The first electron miniband of a CdZnSe/ZnSe superlattice with four layers in 10.7 nm

At zero in-plane momentum, an electron's envelope u(z) has H = −(d/dz) p (d/dz) + V, with p = (38.1/m) meV nm² for a relative mass m. These model layers repeat without end:

layer | material | d (nm) | V (meV) | m
1 | ZnSe | 1.5 | 250 | 0.16
2 | Cd0.3Zn0.7Se | 4 | 0 | 0.14
3 | ZnSe | 1.2 | 250 | 0.16
4 | Cd0.3Zn0.7Se | 4 | 0 | 0.14

Enclose miniband 1 for all Bloch vectors, in meV.

All bounds are rounded outwards (lower ones down, upper ones up). Widths, gaps and percentages come from the printed bounds.

A free (Neumann) cut lets u jump, so it can only lower the levels. A hard (Dirichlet) one forces u = 0, and can only raise them. Neither leaves any dependence on the Bloch vector. Cutting all four interfaces leaves boxes with levels V + p(jπ/d)², from j = 0 if free and j = 1 if hard. Here p ≈ 238.13, 272, 238.13, 272 and pπ²/d² ≈ 1045, 168, 1632, 168. Rounded outwards, the free levels start 0, 0 and the hard ones 168, 168.

Cutting through the middles of layers 1 and 3 leaves two wells.

between layers | lowest free levels ≥ | lowest hard levels ≤
1 and 3 | 46.2, 199.3 | 94.7, 379.4
3 and 1 | 46.2, 199.3 | 94.7, 379.4

Sorted, these put miniband 1 in [46.2, 94.7] and miniband 2 above 46.2, which doesn't separate them.

Each level is certified by a count. A layer's solution with end values u and w gives ⟨H − E⟩ = a(u² + w²) − 2buw, where q = √(|E − V|/p), a = pq cot qd and b = pq/sin qd (hyperbolic if E < V). Adding these forms gives an exact Schur complement, a cyclic matrix in which neighbouring interfaces couple by −b (the last by +b if u is antiperiodic). So the levels below E number Σ ⌊qd/π⌋, over layers with E > V, plus that matrix's negative pivots (Wittrick–Williams).

By Floquet theory the bottom of miniband 1 is the first periodic level. At E = 46.2, with p and q unrounded in the later columns:

layer | E − V | q | qd | a | b
1 | −203.8 | 0.9251 | 1.388 | 249.58 | 117.31
2 | 46.2 | 0.4120 | 1.648 | −8.68 | 112.47
3 | −203.8 | 0.9251 | 1.110 | 273.96 | 162.86
4 | 46.2 | 0.4120 | 1.648 | −8.68 | 112.47

From the interface before layer 1, the diagonal is 240.90, 240.90, 265.28, 265.28 and the corner entry −112.47. These rounded entries have pivots 241, 184, 196, 0.14, of the same signs as the exact ones, so the count is 0 + 0 = 0 and the bottom is above 46.2.

The top of miniband 1 is the first antiperiodic level. At E = 61.6:

layer | E − V | q | qd | a | b
1 | −188.4 | 0.8895 | 1.334 | 243.380 | 119.879
2 | 61.6 | 0.4758 | 1.903 | −44.676 | 136.967
3 | −188.4 | 0.8895 | 1.067 | 268.631 | 165.227
4 | 61.6 | 0.4758 | 1.903 | −44.676 | 136.967

From the interface before layer 1, the diagonal is 198.704, 198.704, 223.955, 223.955 and the corner entry 136.967. These rounded entries have pivots 199, 126, 75.5, −0.32, of the same signs as the exact ones, so the count is 0 + 1 = 1 and the top is below 61.6.

Bisecting on the same count gives the levels for each choice of cut:

cut at | bottom ≥ | top ≤ | excess over the last row's width | time
every interface | 0 | 168 | 993% | –
every barrier | 46.2 | 94.7 | 216% | 0.1 s
middle of layer 1 only | 46.20 | 61.57 | none to these digits | 54 ms on average
middle of layer 2 only | 45.9 | 64.5 | 21% | –
middle of layer 3 only | 46.2 | 67.6 | 39% | –
middle of layer 4 only | 45.9 | 64.5 | 21% | –
no cut | 46.20 | 61.57 | – | 49 ms

With no cut, the bottom is also at most 46.21 and the top at least 61.56, so the width lies in [15.35, 15.37]. Miniband 2 starts in [67.50, 67.51], so the gap above lies in [5.93, 5.95].